Lower bounds from smaller clusters, for charges (−3, −1, +2, +2) of masses (5, 2, 1, 1)

Four point charges move in continuous three-dimensional space, with H = Σ pᵢ²/2mᵢ + Σᵢ<ⱼ qᵢqⱼ/rᵢⱼ and ħ = 1. Particles 1 to 4 have charges −3, −1, +2, +2 and masses 5, 2, 1, 1. E is the bottom of the spectrum, at zero total momentum, with identical particles symmetric in space. Labels such as 13 name groups of particles. Bound E by splitting H.

Bounds are rounded outwards (lower ones down, upper ones up). Gaps, and percentages of them, come from the printed numbers.

If H is split into pieces, E is at least the sum of their ground energies. An attraction −g/r with kinetic energy νk²/2, where the momentum k is conjugate to the separation, has the ground energy −g²/(2ν). An isolated pair has ν = 1/mᵢ + 1/mⱼ:
attracting pairs | g | ν | energy alone
13, 14 | 6 | 1.2 | −15
23, 24 | 2 | 1.5 | −4/3

Drop the repulsions (12, 34) and divide each particle's kinetic energy equally among its attractions. Rounded down, the pairs get ν₁₃ = ν₁₄ = 0.6; ν₂₃ = ν₂₄ = 0.75, so E ≥ −½[2 × 36/0.6 + 2 × 4/0.75] ≥ −65.334. Better, particle 1 gives 0.5 to 13 and 0.5 to 14; 2 gives 0.5 to 23 and 0.5 to 24; 3 gives 0.91 to 13 and 0.09 to 23; 4 gives 0.91 to 14 and 0.09 to 24. Then ν₁₃ = ν₁₄ = 1.01; ν₂₃ = ν₂₄ = 0.34, and E ≥ −½[2 × 36/1.01 + 2 × 4/0.34] ≥ −47.409.

At zero total momentum p₁ can be eliminated, and any combination Σcₙpₙ with cⱼ − cᵢ = 1 (and c₁ = 0) is conjugate to the separation of i and j. A semidefinite program picks
k₁₃ = 0.243p₂ + p₃ + 0.098p₄, ν₁₃ = 1.13
k₁₄ = 0.243p₂ + 0.098p₃ + p₄, ν₁₄ = 1.13
k₂₃ = −0.692p₂ + 0.308p₃ − 0.059p₄, ν₂₃ = 0.591
k₂₄ = −0.692p₂ − 0.059p₃ + 0.308p₄, ν₂₄ = 0.591
To three decimals, Σνk² is 0.699p₂² + 1.199p₃² + 1.199p₄² + 0.399p₂·p₃ + 0.399p₂·p₄ + 0.4p₃·p₄, and twice the kinetic energy is 0.7p₂² + 1.2p₃² + 1.2p₄² + 0.4p₂·p₃ + 0.4p₂·p₄ + 0.4p₃·p₄. Unrounded, the latter minus the former is positive semidefinite. So E ≥ −½[2 × 36/1.13 + 2 × 4/0.591] ≥ −38.627.

A triple can also keep part of a repulsion. Each takes a positive part of the kinetic form, which fixes its three ν (rounded here, with their shares of the isolated values; the rest of each is spent in triples that lack that pair). Its energy is at least inf (hφ)/φ for its Hamiltonian h and any φ > 0 (Barta). Here log φ is a polynomial of 255 terms in compactified distances, and Bernstein expansions verify the infimum. With optimized shares:
134: potential −4.86/r₁₃ − 4.86/r₁₄ + 4/r₃₄, with ν₁₃ = 0.9193 (77%), ν₁₄ = 0.9193 (77%), ν₃₄ = 1.3888 (69%). Its pair 13 alone would have −12.85, and the triple is above −15.0279.
123 (and likewise 124): potential −1.14/r₁₃ − 2/r₂₃ + 1.5/r₁₂, with ν₁₃ = 0.2797 (23%), ν₂₃ = 0.8191 (55%), ν₁₂ = 0.2571 (37%). Its pair 23 alone would have −2.442, and the triple is above −2.7751.
No attraction goes to 234. So E ≥ −15.0279 − 2 × 2.7751 ≥ −20.579.

From above, 200 correlated Gaussians give E ≤ −20.015, in ball arithmetic. Relative to that energy:
pieces | E ≥ | gap | seconds
pairs, equal shares | −65.334 | 226% | –
pairs, tuned shares | −47.409 | 137% | –
pairs, mixed momenta | −38.627 | 93% | 0.02
triples | −20.579 | 2.8% | 42
Thus −20.579 ≤ E ≤ −20.015, from the row for triples. Triples close 97% of the gap that pairs leave.

The rest is uncertified. The triples' own trial energies add up to −20.501, so up to about 14% of their gap comes from bounding them, and the rest from the splitting. With the repulsions dropped, the best triples would give about −37.9. In the Gaussian state the repulsion is 3.12 (12) and 8.60 (34), or 63% of the pairs' gap of 18.612. Each triple's mean in that state exceeds its bound. The last column is the loss, relative to |E|, of the best splitting without that triple and its copies.
triple | mean | excess, over all copies | loss without it
134 | −14.8608 | 0.1671 | 50%
123 (×2) | −2.5773 | 0.3956 | 30%

The relaxations' optimal ⟨1/r⟩, beside the Gaussian state's:
pairs | coupling | pairs' optimum | triples' optimum | Gaussians
12 | +3 | dropped | 1.2 | 1.04
13, 14 | −6 | 5.31 | 3.9 | 3.95
23, 24 | −2 | 3.38 | 1.4 | 1.07
34 | +4 | dropped | 2.0 | 2.15